Contact forces on a line: energy bounds for AAB, AAC and AABC with masses 2 : 4 : 1

Particles on a continuous line, at zero total momentum, have H = Σpᵢ²/2mᵢ − Σgᵢⱼ δ(xᵢ − xⱼ), with ħ = 1, masses m_A = 2, m_B = 4 and m_C = 1, and couplings g_AA = 2, g_AB = 3, g_AC = 2 and g_BC = 1. Like particles are bosons. Bound the bottom E of the spectrum of AAB, AAC and AABC, and test its stability.

Bounds given as decimals are rounded outwards (lower ones down, upper ones up), and decimal values of ε down. Percentages come from the printed numbers.

Pairs. If the kinetic energy is shared out as Σaᵢⱼpᵢⱼ², with pᵢⱼ conjugate to xᵢ − xⱼ, each attractive pair contributes at least −g²/4a. With μ the reduced mass, the naive a = 1/[2μ(N − 1)], for N particles, drops the pairs' overall motion, and Hall and Post's a = (mᵢ + mⱼ)/(2μΣm) does not. Their optimized version also mixes spectators' momenta into each pᵢⱼ (particles are numbered alphabetically). Percentages are gaps to the best upper bound, relative to its size.
For AAB, the attractive pairs AA and AB get a = (1/4, 3/16) and E ≥ −4 + 2 × (−12) = −28 (56%), or a = (1/4, 9/32) and E ≥ −4 + 2 × (−8) = −20 (11%). With p₁₂ = (p₁ − p₂)/2 and p₁₃ = (p₁ − p₃)/2 − (3/16)p₂, the shares can be a = (0.2256, 0.2902), rounded down, and E ≥ −19.94 (11%).
For AAC, the attractive pairs AA and AC get a = (1/4, 3/8) and E ≥ −4 + 2 × (−8/3) = −28/3 (51%), or a = (2/5, 9/20) and E ≥ −5/2 + 2 × (−20/9) = −125/18 (12%). With p₁₂ = (p₁ − p₂)/2 and p₁₃ = (p₁ − p₃)/2 + (1/7)p₂, the shares can be a = (0.3818, 0.4631), rounded down, and E ≥ −6.938 (12%).
For AABC, the attractive pairs AA, AB, AC and BC get a = (1/6, 1/8, 1/4, 5/24) and E ≥ −6 + 2 × (−18) + 2 × (−4) − 6/5 = −256/5 (102%), or a = (2/9, 1/4, 1/4, 25/72) and E ≥ −9/2 + 2 × (−9) + 2 × (−4) − 18/25 = −1561/50 (23%). With p₁₂ = (p₁ − p₂)/2, p₁₃ = (p₁ − p₃)/2 − (9/52)p₂ − (5/52)p₄, p₁₄ = (p₁ − p₄)/2 + (39/148)p₂ + (43/148)p₃ and p₃₄ = (p₃ − p₄)/2 + (8/23)(p₁ + p₂), the shares can be a = (0.2169, 0.2742, 0.3093, 0.1489), rounded down, and E ≥ −29.17 (15%).

Orderings. Cut space into the orderings of the particles, and split each contact's g into shares y and y′ for the two orderings that meet there. In one ordering, give the particles numbers u that step up by y from left to right. Completing the squares |∂ᵢΨ + 2mᵢuᵢΨ|², with Σmu shifted to 0, absorbs those shares and leaves the energy ε = −2[Σmu² − (Σmu)²/Σm], so E ≥ min ε. One choice is y = g/2. Another is Barta's, 2mᵢuᵢ = −∂ᵢ ln ψ for ψ = exp(−Σκᵢⱼ|xᵢ − xⱼ|) with κ = μg, and then ε is ψ's local energy. Mirror images are counted together.
For AAB, κ = 2 (AA) and 4 (AB).
ordering | ε for y = g/2 | 2mu from ψ | its ε
AAB | −18 | −6, −2, 8 | −18
ABA | −18 | −6, 0, 6 | −18
The local energy is the same in every ordering, so ψ is the exact ground state.
For AAC, κ = 2 (AA) and 4/3 (AC).
ordering | ε for y = g/2 | 2mu from ψ | its ε
AAC | −28/5 | −10/3, 2/3, 8/3 | −58/9
ACA | −8 | −10/3, 0, 10/3 | −50/9
Halving is limited by ACA, where u = (0, 1, 2) and E ≥ −2[9 − 5²/5] = −8 (29%). Barta's choice is limited by AAC, and gives E ≥ −58/9 (4.0%).
For AABC, κ = 2 (AA), 4 (AB), 4/3 (AC) and 4/5 (BC).
ordering | ε for y = g/2 | 2mu from ψ | its ε
AABC | −22 | −22/3, −10/3, 36/5, 52/15 | −1292/45
AACB | −166/9 | −22/3, −10/3, 28/15, 44/5 | −1244/45
ABAC | −262/9 | −22/3, −4/5, 14/3, 52/15 | −1124/45
ABCA | −166/9 | −22/3, −4/5, 4/5, 22/3 | −1228/45
ACAB | −322/9 | −22/3, −4/5, −2/3, 44/5 | −212/9
BAAC | −262/9 | −44/5, 2/3, 14/3, 52/15 | −956/45
Halving is limited by ACAB, where u = (0, 1, 2, 7/2) and E ≥ −2[58 − 19²/9] = −322/9 (41%). Barta's choice is limited by AABC, and gives E ≥ −1292/45 (13%).

Best shares. Maximizing min ε, with y + y′ ≥ g at each contact, is a convex problem, whose solution is rounded here. The last column compares its multipliers with the orderings' probabilities in the best one-term trial state, each rounded so that they add up to 1. For AAC:
ordering | y | ε | probability
AAC | 1, 1.12 | −6.200 | 0.731 / 0.723
ACA | 0.88, 0.88 | −6.196 | 0.269 / 0.277
So E ≥ −6.200, and with six decimals in y, E ≥ −6.1981 (0.063%, 0.01 s).
For AABC:
ordering | y | ε | probability
AABC | 1, 1.592, 0.771 | −25.38 | 0.225 / 0.216
AACB | 1, 1.607, 0.229 | −25.40 | 0.085 / 0.085
ABAC | 1.577, 1.408, 0.609 | −25.39 | 0.262 / 0.260
ABCA | 1.643, 0.5, 1.391 | −25.39 | 0.135 / 0.130
ACAB | 1.264, 0.393, 1.357 | −25.37 | 0.101 / 0.103
BAAC | 1.423, 1, 0.736 | −25.38 | 0.192 / 0.206
So E ≥ −25.40, and with six decimals in y, E ≥ −25.381 (0.15%, 0.03 s).

Upper bounds. The state exp(−Σ c × gap between neighbours) is continuous if each rate c depends only on the two groups that the gap separates, and an ordering then has weight Π1/c, as does its mirror image.
For AAC, ψ has c = 10/3 (A|AC) and 8/3 (C|AA), and the weighted mean of its ε gives E ≤ −130/21. Rates (3.4, 2.6) give −6.1923, and a sum of six such terms gives −6.1942 (0.2 s).
For AABC, ψ has c = 22/3 (A|ABC), 44/5 (B|AAC), 52/15 (C|AAB), 32/3 (AA|BC) and 122/15 (AB|AC), and the weighted mean of its ε gives E ≤ −25.26. Rates (7.2, 9.1, 3.6, 10, 8.3) give −25.287, and a sum of six such terms gives −25.342 (2.0 s).

Result. The same method bounds the fragments, whose energies are the break-up thresholds. For AAB, E = −18. The thresholds obey E(AB) ≥ −6 and E(AA) ≥ −2, so AAB is stable by at least 12. For AAC, −6.1981 ≤ E ≤ −6.1942. The thresholds obey E(AA) ≥ −2 and E(AC) ≥ −4/3, so AAC is stable by at least 4.1. For AABC, −25.381 ≤ E ≤ −25.342. The thresholds obey E(AAB) ≥ −18.000, E(ABC) ≥ −9.047, E(AC) + E(AB) ≥ −7.334 and E(AAC) ≥ −6.199, and the rest are no lower than the last, so AABC is stable by at least 7.3.